Local-energy lower bounds in the Pᵉ sector of charges −2, −3, +5 with masses 6, 1, 2

Particles 1, 2 and 3 have charges −2, −3, +5 and masses 6, 1, 2, and move in continuous space. With ħ = 1,
H = p₁²/12 + p₂²/2 + p₃²/4 − 10/r₁ − 15/r₂ + 6/r₁₂,
where r₁ and r₂ are measured from particle 3 and p₃ = −p₁ − p₂.
The Pᵉ sector has L = 1 and even parity. It has no s orbitals, so its continuum starts at E∞ = −18.75, the 2p energy of the pair (1, 3), whose reduced mass is 1.5. The pair (2, 3) has the same energy. Bound the bottom E₁ of its spectrum from below without knowing any higher level, with gaps relative to the binding energy B = E∞ − E₁.

Bounds and the final range are rounded outwards (lower ends down, upper ends up). Gaps come from the printed numbers.

Barta's inequality. Every function of the sector with L_z = 1 is A times a function of r₁, r₂, r₁₂, with wⱼ = xⱼ + iyⱼ and A = w₁z₂ − z₁w₂. Take φ = N exp(−S) with N = A, which needn't be normalizable. Writing ψ = φf gives ⟨H⟩ = ∫ |φ|² Σᵢ|∇ᵢf|²/(2mᵢ) + ⟨Hφ/φ⟩, so E₁ is at least the infimum of the local energy Hφ/φ = V + Σᵢ(ΔᵢS − |∇ᵢS|² + 2∇ᵢS·∇ᵢN/N)/(2mᵢ), as the kinetic energy annihilates N. The poles of the potential V cancel if S's slope in each distance is exactly that pair's reduced mass times its attraction, divided by 1 plus the order of N's zero where that pair meets, here 1.5 × 10/2, (2/3) × 15/2 and −(6/7) × 6/2. That gives S₀ = 7.5r₁ + 5r₂ − (18/7)r₁₂ and, with θᵢ the angle at particle i,
Hφ/φ = −579/14 + (45/14) cos θ₁ + (90/7) cos θ₂ − 18.75 cos θ₃.
This is least on a straight line, since a stationary triangle would need all three cosines' coefficients to share a strict sign. With particle 1, 2 or 3 in the middle it is −1413/28, −69.75 or −183/28, so E₁ ≥ −69.75. Dropping the repulsion and p₃² gives −103.125, which is worse. From above, 126 Hylleraas terms give E₁ ≤ −27.6950, which sets the scale B ≈ 8.945.

Cubic corrections. Take S = S₀ + P/(ℓ² + r₁² + r₂²) with ℓ = 0.7, where the cubic P leaves those slopes unchanged wherever two particles meet. Hφ/φ is concave in P, so the best P solves a convex problem. Its terms were dropped one at a time, always the one least missed on a sample of triangles. The table admits them in the reverse order, and gives the best bound so far:
term added | E₁ ≥ | gap/B
r₁₂² | −69.75 | 4.7
r₁(r₂² − r₁₂²) | −53.4 | 2.9
r₂³ | −47.8 | 2.2
r₁³ | −47 | 2.2
r₁₂³ | −45.6 | 2.0
r₂(r₁² − r₁₂²) | −44.7 | 1.9
[r₁r₂(r₁ + r₂ − r₁₂) + r₁₂(r₁² + r₂²)/2] | −38 | 1.2
r₁² | −37.15 | 1.1
r₂² | −35.91 | 0.92
r₁₂(r₁² − r₂²) | −35.69 | 0.89
With all the terms, ℓ = 0.1 gives −39.1, ℓ = 0.3 gives −36.89, ℓ = 2 gives −44.4 and ℓ = 4 gives −55.6.

Certificates. Clearing denominators turns Hφ/φ − E into a polynomial of degree 11, and its Bernstein coefficients are checked to be nonnegative on boxes of size and shape that cover all triangles, however large. With P's coefficients rounded, which can cost a little,
P = 1.5r₁₂² − 2.6r₁(r₂² − r₁₂²) proves E₁ ≥ −54.8;
P = 2.6r₁₂² − 2.3r₁³ − 1.7r₂³ − 0.47r₁₂³ − 1.3r₁(r₂² − r₁₂²) proves E₁ ≥ −45.9;
P = 2.3r₁² + r₂² + 2.2r₁₂² − 6.3r₁³ − 4.2r₂³ − 3.1r₁₂³ − 4.3r₁(r₂² − r₁₂²) − 4r₂(r₁² − r₁₂²) + 4.4[r₁r₂(r₁ + r₂ − r₁₂) + r₁₂(r₁² + r₂²)/2] proves E₁ ≥ −36.37. On a few triangles, the local energy of S₀ compares as follows with that for the last P, whose three parts use the unrounded slopes:
r₁, r₂, r₁₂ | Hφ/φ for S₀ | S's three slopes | V | terms linear in S | quadratic term | Hφ/φ
0.2, 0.4, 0.4 | −34.0 | 7.90, 3.84, 0.802 | −72.5 | 81.5 | −39.0 | −30.0
0.2, 1, 0.8 | −50.5 | 7.58, 0.823, 1.84 | −57.5 | 56.0 | −23.9 | −25.4
0.4, 0.2, 0.2 | −69.8 | 6.11, 4.80, −0.247 | −70.0 | 88.6 | −45.3 | −26.7
0.4, 0.6, 0.8 | −23.2 | 7.01, 2.69, 1.63 | −42.5 | 33.5 | −26.2 | −35.2
0.4, 2, 2 | −30.3 | 7.96, 0.651, 0.894 | −29.5 | 27.5 | −22.9 | −24.9
0.6, 0.8, 1 | −29.1 | 5.72, 1.88, 1.96 | −29.4 | 17.5 | −19.8 | −31.7
0.8, 1, 0.2 | −50.5 | 5.39, 2.25, −0.894 | 2.5 | 6.7 | −18.8 | −9.6
1, 0.4, 0.8 | −54.6 | 1.77, 4.74, 2.16 | −40.0 | 41.8 | −20.7 | −18.9

What holds the cubic bound down at ℓ = 0.7. The dual optimum (uncertified) is a distribution over the triangles where Hφ/φ is least. Each row merges nearby triangles and shows the heaviest:
weight | r₁, r₂, r₁₂
60% | 0.443, 0.521, 0.744
14% | 0.207, 0.207, ≈ 0 (flat)
11% | 0.027, 0.470, 0.443 (flat)
10% | infinitely large, as 1.00 : 1.00 : ≈ 0 (flat)
4% | infinitely large, as 1.00 : ≈ 0 : 1.00 (flat)
1% | 0.470, ≈ 0, 0.470 (flat)
< 1% | all others

Higher degrees. Take S = S₀ + P/(ℓ² + r₁² + r₂²)ⁿ, with P of degree 2n + 1 and ℓ from a coarse scan:
n | coefficients | ℓ | E₁ ≥ | gap/B | seconds
1 | 10 | 0.7 | −35.69 | 0.89 | 0.7
2 | 40 | 0.7 | −28.462 | 0.086 | 4
3 | 98 | 0.5 | −27.7706 | 0.0085 | 30
So −27.7706 ≤ E₁ ≤ −27.6950. The binding energy lies between 8.9450 and 9.0206.